A relativistic kinetic energy with a quadratic-plus-quartic potential in two dimensions

(a) A particle in two dimensions has H = √(p² + M²) + V with M = 0 and V = r⁴/4 − r²/2 (ħ = c = 1). Enclose its lowest energy E₀ with angular momentum ℓ = 3.
(b) As in (a), with V = 4r⁴ − r²/2.

Bounds are rounded outwards (lower ones down, upper ones up). Gaps and percentages come from the rounded numbers as printed.

(a) Writing ψ = r³e^(3iθ)f(r) makes f a radial function in 8 dimensions, on which |p| acts as it does there. As e^(−t|p|) preserves positivity, Barta's |p| ≥ (|p|φ)/φ holds for φ > 0. On the Poisson kernel b(b² + r²)^(−9/2), and on its integral over b, |p| acts as −∂/∂b.

φ = (9/4 + r²)^(−7/2) gives |p| ≥ (21/2)/(9/4 + r²). With U = V + (21/2)/(9/4 + r²),
  (4r² + 9)(U − 49/20) = r⁶ + r⁴/4 − 143r²/10 + 399/20 = r²(r² − 2)² + (17/4)(r² − 183/85)² + 213/850 ≥ 0
so E₀ ≥ 49/20 = 2.45.

φ = (4 + r²)^(−9/2) gives |p| ≥ (16 − r²/2)/(4 + r²). With U = V + (16 − r²/2)/(4 + r²),
  (r² + 4)(U − 5/2) = r⁶/4 + r⁴/2 − 5r² + 6 = (r² − 2)²(r²/4 + 3/2) ≥ 0
so E₀ ≥ 5/2 = 2.5.

Upper bound. The state f = e^(−a²r²/2) has ⟨H⟩ = 35√π·a/32 + 5/a⁴ − 2/a². That is least near a = 1.43, and a = 3/2 gives E₀ ≤ 105√π/64 + 80/81 − 8/9 = 8/81 + 105√π/64 < 3.01.

So 2.50 ≤ E₀ ≤ 3.01, a gap of 16% of the height above M + min V (3.22). Numerically (uncertified) E₀ ≈ 2.966. On the same scale the lower bounds 2.45 and 2.50 miss it by 16% and 14%, and the upper by 1.4%.

(b) φ = (4/9 + r²)^(−7/2) gives |p| ≥ (14/3)/(4/9 + r²). With U = V + (14/3)/(4/9 + r²),
  (9r² + 4)(U − 28/5) = 36r⁶ + 23r⁴/2 − 262r²/5 + 98/5 = (r² − 3/5)²(36r² + 5172/95) + (49/190)(r² − 2/35)² ≥ 0
so E₀ ≥ 28/5 = 5.6.

φ = (1 + r²)^(−9/2) gives |p| ≥ (8 − r²)/(1 + r²). With U = V + (8 − r²)/(1 + r²),
  (r² + 1)(U − 287/50) = 4r⁶ + 7r⁴/2 − 181r²/25 + 113/50 = (r² − 11/20)²(4r² + 3/2) + (32/5)(r² − 17/32)² ≥ 0
so E₀ ≥ 287/50 = 5.74.

Upper bound. The state f = e^(−a²r²/2) has ⟨H⟩ = 35√π·a/32 + 80/a⁴ − 2/a². That is least near a = 2.72, and a = 8/3 gives E₀ ≤ 35√π/12 + 405/256 − 9/32 < 6.48.

So 5.74 ≤ E₀ ≤ 6.48, a gap of 11% of the height above M + min V (6.47). Numerically (uncertified) E₀ ≈ 6.451. On the same scale the lower bounds 5.60 and 5.74 miss it by 13% and 11%, and the upper by 0.45%.